The order of the levels of the Lennard-Jones (12,4) potential

In the continuum in three dimensions, H = −∇² + V(r) (ħ = 1, mass ½), with V(r) = 150(1/(2r¹²) − 3/(2r⁴)). A level's label starts with its number of radial nodes plus one. In what order do the lowest levels come, and how short a proof does each step have?

Bounds are rounded outwards (lower ones down, upper ones up), and each staircase's heights away from the curve that it bounds, sometimes with an extra margin. Gaps between levels come from the printed numbers.

At a fixed energy ε, the reduced radial function obeys w″ = Qw, with Q = ℓ(ℓ + 1)/r² + (V − ε). By Sturm's theorem its zeros count the sector's levels below ε, and raising Q can only remove zeros. So a staircase above Q can prove that one level is below ε, and a staircase below Q that the next is above. The table lists consecutive levels from a validated integration, with the running number of states, not counting spin. It then gives the gap to the next level, between the middles of their intervals and relative to the lower one's binding energy, a separating ε, and the fewest steps found for the two staircases, with at most 60 each and round radii.

level | E between | states | gap | ε | steps
1s | −97.53 and −97.52 | 1 | 1.8% | – | none found
1p | −95.81 and −95.80 | 4 | 3.6% | – | none found
1d | −92.37 and −92.36 | 9 | 5.6% | −90 | 51 + 36
1f | −87.23 and −87.22 | 16 | 7.8% | −84 | 37 + 27
1g | −80.43 and −80.42 | 25 | 10% | −76 | 27 + 23
1h | −72.00 and −71.99 | 36 | 14% | −67 | 23 + 17
1i | −62.02 and −62.01 | 49 | 19% | −56 | 19 + 14
1j | −50.54 and −50.53 | 64 | 25% | −44 | 17 + 11
1k | −37.67 and −37.66 | 81 | – | – | –

Two of these pairs of staircases are written out below. On a step of height ±k², let a be k times its length. Then y = w′/w becomes k(y + k tanh a)/(k + y tanh a) for +k², and k(y − k tan a)/(k + y tan a) for −k². w starts at zero, and the last step adds a zero if it's entered with y < −k. A wall is an infinitely high step, which starts w at zero or ends the count. Each row gives the radius where a step ends, its height (proved in interval arithmetic), a, the new y and the zeros so far. The proof itself uses unrounded a and y.

For 1i < −56, Q = 75/r¹² − 225/r⁴ + 42/r² + 56, and a staircase above Q must give at least one zero:
r | height | a | y | zeros
0.785 | wall | – | ∞ | 0
0.835 | 901.4 | 1.501 | 33.16 | 0
0.865 | 306.3 | 0.5250 | 21.75 | 0
0.89 | 137.7 | 0.2934 | 16.42 | 0
0.91 | 54.1 | 0.1471 | 13.19 | 0
0.93 | 11.2 | 0.06693 | 10.62 | 0
0.955 | −17 | 0.1031 | 8.047 | 0
0.98 | −38.1 | 0.1543 | 5.892 | 0
1.055 | −48.4 | 0.5218 | 1.273 | 0
1.09 | −41.3 | 0.2249 | −0.1891 | 0
1.12 | −34.2 | 0.1754 | −1.233 | 0
1.15 | −26.8 | 0.1553 | −2.122 | 0
1.185 | −18.4 | 0.1501 | −2.996 | 0
1.22 | −10.4 | 0.1129 | −3.757 | 0
1.265 | −1.1 | 0.04720 | −4.581 | 0
1.33 | 10.3 | 0.2086 | −5.550 | 0
1.425 | 23.2 | 0.4576 | −6.885 | 0
1.715 | 44.4 | 1.932 | −53.97 | 0
∞ | 58 | – | k ≈ 7.616 | 1

For 1j > −56, Q = 75/r¹² − 225/r⁴ + 56/r² + 56, and a staircase below Q must give no zeros:
r | height | a | y | zeros
0.835 | 326.3 | 15.08 | 18.06 | 0
0.87 | 136.1 | 0.4083 | 14.12 | 0
0.9 | 47.7 | 0.2072 | 10.95 | 0
0.925 | 5.2 | 0.05701 | 8.703 | 0
0.955 | −22.8 | 0.1432 | 6.346 | 0
1.075 | −39 | 0.7494 | 0.2752 | 0
1.11 | −32.6 | 0.1998 | −0.8727 | 0
1.14 | −25.4 | 0.1512 | −1.685 | 0
1.17 | −18.6 | 0.1294 | −2.366 | 0
1.205 | −11.8 | 0.1202 | −3.034 | 0
1.25 | −4.2 | 0.09222 | −3.735 | 0
1.31 | 4.8 | 0.1315 | −4.437 | 0
1.4 | 15.1 | 0.3497 | −5.081 | 0
∞ | 27.3 | – | k ≈ 5.225 | 0

For 1j < −44, Q = 75/r¹² − 225/r⁴ + 56/r² + 44, and a staircase above Q must give at least one zero:
r | height | a | y | zeros
0.795 | wall | – | ∞ | 0
0.845 | 746.1 | 1.366 | 31.12 | 0
0.88 | 247.1 | 0.5502 | 19.58 | 0
0.905 | 88.9 | 0.2357 | 14.70 | 0
0.93 | 25.5 | 0.1262 | 11.23 | 0
0.955 | −12.8 | 0.08944 | 8.512 | 0
0.98 | −34.7 | 0.1473 | 6.290 | 0
1.065 | −46 | 0.5765 | 1.173 | 0
1.105 | −38.4 | 0.2479 | −0.3773 | 0
1.14 | −30.5 | 0.1933 | −1.478 | 0
1.18 | −21.5 | 0.1855 | −2.497 | 0
1.22 | −13 | 0.1442 | −3.359 | 0
1.27 | −3.5 | 0.09354 | −4.250 | 0
1.34 | 7.7 | 0.1942 | −5.265 | 0
1.455 | 21.1 | 0.5282 | −6.833 | 0
2.175 | 45.8 | 4.873 | 6.936 | 1
∞ | 47.5 | – | k ≈ 6.892 | 1

For 1k > −44, Q = 75/r¹² − 225/r⁴ + 72/r² + 44, and a staircase below Q must give no zeros:
r | height | a | y | zeros
0.84 | 301.8 | 14.59 | 17.37 | 0
0.885 | 94 | 0.4363 | 12.30 | 0
0.92 | 18.9 | 0.1522 | 9.079 | 0
0.955 | −17.3 | 0.1456 | 6.416 | 0
1.09 | −35.6 | 0.8055 | 0.09667 | 0
1.135 | −28.2 | 0.2390 | −1.192 | 0
1.175 | −19.3 | 0.1757 | −2.072 | 0
1.22 | −11.1 | 0.1499 | −2.842 | 0
1.28 | −2.3 | 0.09099 | −3.595 | 0
1.38 | 8 | 0.2828 | −4.333 | 0
∞ | 21.3 | – | k ≈ 4.615 | 0